Is there a gap in a chain of 4 species with biased exchange?

Each site of an infinite chain has the states |0⟩, |1⟩, |2⟩, |3⟩, and H = Σhᵢ, where hᵢ acts on 2 consecutive sites as 3P₁ + 2P₂ + 2P₃ + P₄ + P₅, with orthogonal projectors on
P₁: |01⟩ − 2|10⟩
P₂: |02⟩ − 2|20⟩
P₃: |03⟩ − 2|30⟩
P₄: |13⟩ − 3|31⟩
P₅: |23⟩ − 3|32⟩
Bound Δ, the infimum of the positive spectrum over all finite defects and domain walls between zero-energy states.

All bounds are rounded outwards (lower ones down, upper ones up). The percentage width comes from the printed bounds, as does the percentage after “at least”, which is rounded down.

The moves conserve the counts N(1), N(2) and N(3). Up to period 3, the repeating patterns on which no term acts are 0, 1, 2, 3, 12, 112 and 122.

Upper bounds. H maps a finite defect in such patterns only to other shapes and positions of it, and any positive level among these is at least Δ (z is the Bloch phase per step, tried at ±1). A search of hundreds of defects for low levels gave these examples:
- …000 1 000… only hops, in steps of 1. On it 5H = 15 − 6z − 6z⁻¹. At z = 1 this is 3/5.
- …000 2 000… only hops, in steps of 1. On it 5H = 10 − 4z − 4z⁻¹. At z = 1 this is 2/5.

On 3 sites, h₁+h₂ splits the strings on which it acts into connected classes:
001 010 100 (and 1 more with this spectrum): [[3,−6,0], [−6,15,−6], [0,−6,12]]/5, eigenvalues 0, 9/5, 21/5
002 020 200 (and 3 more with this spectrum): [[2,−4,0], [−4,10,−4], [0,−4,8]]/5, eigenvalues 0, 6/5, 14/5
012 102 120 (and 1 more with this spectrum): [[3,−6,0], [−6,14,−4], [0,−4,8]]/5, eigenvalues 0, 7/5, 18/5
013 031 103 130 301 310: [[7,−3,−12,0,0,0], [−3,13,0,0,−8,0], [−12,0,28,−8,0,0], [0,0,−8,17,0,−3], [0,−8,0,0,22,−12], [0,0,0,−3,−12,33]]/10, eigenvalues 0, 0.723, 1.41, 2.08, 3.61, …
023 032 203 230 302 320: [[5,−3,−8,0,0,0], [−3,13,0,0,−8,0], [−8,0,20,−8,0,0], [0,0,−8,17,0,−3], [0,−8,0,0,20,−8], [0,0,0,−3,−8,25]]/10, characteristic polynomial x(5x − 6)(x − 2)(5x − 14)(25x² − 100x + 59), eigenvalues 0, (10 − √41)/5, 6/5, 2, 14/5, …
113 131 311 (and 5 more with this spectrum): [[1,−3,0], [−3,10,−3], [0,−3,9]]/10, eigenvalues 0, 7/10, 13/10

A short certificate, checked exactly, is M = {h₁,h₂} + ΣᵢΣ_P aᵢ(P) g(P) Pᵢ ≥ 0, where h = Σg(P) P:
projector | g | a₁, a₂ | g − Σa
P₁ | 3 | 3/2, 47/42 | 8/21
P₂, P₃ | 2 | 14/15, 24/35 | 8/21
P₄, P₅ | 1 | 7/30, 27/70 | 8/21
The anticommutators have total weight 1 at distance 1, as in H², and farther terms commute and have products ≥ 0. So the translates of M add up to at most H² − (8/21)H, and Δ ≥ 8/21. On each class of connected states on which a term acts, M is
001 010 100 (and 1 more with this spectrum): [[235,−722,504], [−722,2263,−1638], [504,−1638,1260]]/350, eigenvalues 0, 0.171, 10.6
002 020 200 (and 3 more with this spectrum): [[144,−456,336], [−456,1444,−1064], [336,−1064,784]]/525, eigenvalues 0 (×2), 4.52
012 102 120: [[315,−798,336], [−798,2028,−864], [336,−864,384]]/350, characteristic polynomial x(8750x² − 68175x + 3024), eigenvalues 0, 0.0446, 7.75
013 031 103 130 301 310: [[2223,−873,−5040,2016,504,0], [−873,3025,756,0,−4088,2016], [−5040,756,12168,−5352,0,504], [2016,0,−5352,3025,756,−2667], [504,−4088,0,756,8578,−9120], [0,2016,504,−2667,−9120,15153]]/2100, eigenvalues 0 (×2), 0.0480, 2.27, 7.76, 11.0
021 201 210: [[392,−1288,1008], [−1288,4289,−3426], [1008,−3426,2820]]/1050, eigenvalues 0, 0.0601, 7.08
023 032 203 230 302 320: [[1033,−747,−2408,1344,504,0], [−747,3025,504,0,−3752,1344], [−2408,504,6400,−4008,0,504], [1344,0,−4008,3025,504,−2163], [504,−3752,0,504,6400,−5352], [0,1344,504,−2163,−5352,8793]]/2100, eigenvalues 0 (×3), 2.11, 4.52, 7.03
113 131 311 (and 5 more with this spectrum): [[81,−306,189], [−306,1156,−714], [189,−714,441]]/2100, eigenvalues 0 (×2), 0.799

Lower bounds. Let εₘ be the least nonzero level of m consecutive terms with open ends. Terms more than 1 apart commute, so their products are ≥ 0, and ‖h‖ ≤ 3. Squaring the block and adding its translates, as Knabe did, then gives Δ ≥ (mεₘ − 3)/(m − 1), which no length below makes positive. Gosset and Mozgunov's weights j(m + 1 − j) on the terms give (35/32)(ε₅ − 3/7) at m = 5. More flexibly, a semidefinite program makes Σᵢⱼhᵢhⱼ/(m − |i − j|) − γΣhᵢ/m + Y⊗1 − 1⊗Y ≥ 0 on the block, where Y acts on the excited states of m − 1 terms, within each class of strings that they connect. Over all translates Y cancels and only distant products are missing, so H² ≥ γH and Δ ≥ γ.
m | largest matrix | εₘ ≥ | in the class of | Gosset–Mozgunov | unknowns in Y | γ | seconds
2 | 6 | 7/10 | 113 | none | 5 | 0.380 | 0.04
3 | 12 | 0.5615 | 0223 | none | 72 | 0.380 | 0.2
4 | 30 | 0.4963 | 02223 | none | 795 | 0.380 | 0.8
5 | 90 | 0.4552 | 002223 | 0.0291 | – | not run | 0.3

What mattered at m = 4. Each version of that inequality is limited by a worst block state (uncertified), whose products at distance 0, 1, … add up to about the best γ, in units of its energy. With Y = 0 it has 10, 28, 35, 27% of its energy on successive terms, whereas Y forces equal shares.
version | % of its energy in the leading parts of h | products by distance | γ
Y = 0 | P₃: 54, P₅: 40, P₂: 6 | 1.600, −1.386, 0.0001, ≈0 | 0.214
no products beyond distance 1 | P₅: 39, P₃: 37, P₄: 23, P₂: 1 | 1.381, −1.000 | 0.380
full | P₅: 38, P₃: 37, P₄: 24, P₂: 1 | 1.381, −1.000, ≈0, ≈0 | 0.380

So 8/21 ≤ Δ ≤ 2/5, a width of 4.8% of the upper bound. The level ε₅ exceeds Δ by at least 13%.